How much do the electrons of Bi⁴⁴⁺ repel?

Bi⁴⁴⁺ (yttrium-like bismuth) has 39 electrons and a fixed nucleus, with H = Σᵢ(−½∇ᵢ² − 83/rᵢ) + W (continuum, nonrelativistic, atomic units), where W sums 1/rᵢⱼ over 741 pairs. Bound ⟨W⟩ and ⟨Σ1/rᵢ⟩ in an exact ground state, of energy E.

Bounds are rounded outwards (lower ones down, upper ones up). The gap and percentages come from the printed numbers.

The Hartree–Fock determinant [Kr] 4d³ ⁴F gives E ≤ −18812. So for any number t, a lower bound L on H + tW gives, in the ground state, t⟨W⟩ ≥ L − E ≥ L + 18812. Smearing the 39 electrons to Gaussians of width s lowers their repulsion, and their difference from a screening charge (charges q shaped like exp(−r²/a²)) has a positive Coulomb energy. Dropping that square gives Onsager's inequality W ≥ Σᵢu(rᵢ) − D, with u(r) = maxₛ[Σq erf(r/√(a² + s²))/r − 1/(√(2π)s)] and D = ΣΣqq′/√(π(a² + a′²)). That leaves independent electrons, whose lowest levels we add up. At t = 0, (q, a) = (1.6, 0.017), (6, 0.049), (16.8, 0.13), (14.5, 0.31) gives D ≤ 3963.60 (the unrounded sum of self-energies near 60.1, 293, 866, 271 and cross terms near 209, 231, 84.3, 819, 313, 818). At a few radii, with one term for each Gaussian and the smeared electron's self-energy last, adding the terms as rounded:

r | best s | u(r) | screened charge 83 − ru
0.01 | 0.012 | 81 + 132 + 145 + 53 − 33 = 378 | 79.2
0.02 | 0.015 | 63 + 126 + 144 + 53 − 27 = 359 | 75.8
0.05 | 0.024 | 31.5 + 96.6 + 136.8 + 52.2 − 16.6 = 300.5 | 68.0
0.1 | 0.038 | 16.0 + 58.6 + 118.2 + 50.7 − 10.5 = 233.0 | 59.7
0.2 | 0.067 | 8.0 + 30.0 + 79.5 + 45.5 − 6.0 = 157.0 | 51.6
0.5 | 0.18 | 3.20 + 12.00 + 33.55 + 27.59 − 2.22 = 74.12 | 45.9
1 | 0.43 | 1.60 + 5.99 + 16.77 + 14.39 − 0.93 = 37.82 | 45.2

Lower bounds on the filled levels of −½∇² − 83/r + u are 1s² −3083.20, 2s² −591.87, 2p⁶ −574.89, 3s² −200.73, 3p⁶ −192.63, 3d¹⁰ −177.40, 4s² −94.34, 4p⁶ −90.66, 4d³ −83.98, so E ≥ −15115.30 − 3963.60 ≥ −19079. That gap, 267 or 1.4% of the upper bound's size, gets divided by t, so t can't be small, while a large t distorts the atom.

The ground state's kinetic energy is |E| (virial theorem), so rescaling it gives the sharper 2|E| − t⟨W⟩ ≤ 2√(|E||L|). As |E| − √(|E||L|) grows with |E| here, 18812 may stand for |E|. The table shows both versions.

t | L | ⟨W⟩, plain | ⟨W⟩, rescaled
−1 | −23036 | ≤ 4224 | ≤ 4011
−0.95 | −22821 | ≤ 4220 | ≤ 4017
−0.7 | −21773 | ≤ 4230 | ≤ 4076
−0.5 | −20967 | ≤ 4310 | ≤ 4194
−0.2 | −19812 | ≤ 5000 | ≤ 4936
0.15 | −18549 | ≥ 1753 | ≥ 1759
0.3 | −18037 | ≥ 2583 | ≥ 2610
0.5 | −17381 | ≥ 2862 | ≥ 2918
0.7 | −16757 | ≥ 2935 | ≥ 3020
1 | −15886 | ≥ 2926 | ≥ 3049
1.5 | −14654 | ≥ 2772 | ≥ 2944

At t = −1, the repulsion is gone, and L = −83²(2/2 + 8/8 + 18/18 + 11/32). Hence ⟨W⟩ ≤ 2(18812 − √(18812 × 23036))/(−1) ≤ 4011.

At t = 1, with u and D multiplied by 2, (q, a) = (1.9, 0.019), (6.5, 0.057), (17.4, 0.17), (12.9, 0.53) gives 2D ≤ 6107.45 (the unrounded sum of self-energies near 152, 591, 1421, 251 and cross terms near 464, 436, 104, 1424, 355, 910) and, per electron, the lower bounds 1s² −2825.64, 2s² −403.64, 2p⁶ −375.42, 3s² −74.99, 3p⁶ −63.59, 3d¹⁰ −42.00, 4s² −14.88, 4p⁶ −11.40, 4d³ −5.86, so H + tW ≥ −9778.34 − 6107.45 ≥ −15886. Hence ⟨W⟩ ≥ 2(18812 − √(18812 × 15886))/1 ≥ 3049.

So 3049 ≤ ⟨W⟩ ≤ 4011, around the determinant's 3809. The width is 25% of that value and 3.6 times the energy gap, and rescaling removed 25% of the plain interval. The virial theorem also gives 83⟨Σ1/rᵢ⟩ = ⟨W⟩ + 2|E|, so ⟨Σ1/rᵢ⟩ is between (3049 + 37624)/83 ≥ 490 and (4011 + 38158)/83 ≤ 509. The determinant has 2 × 82.4 + 2 × 19.5 + 6 × 19.5 + 2 × 7.7 + 6 × 7.7 + 10 × 7.6 + 2 × 3.8 + 6 × 3.8 + 3 × 3.7 ≈ 500, subshell by subshell. The ratio of repulsion to nuclear attraction, ⟨W⟩/(⟨W⟩ + 2|E|), lies between 0.073 and 0.097.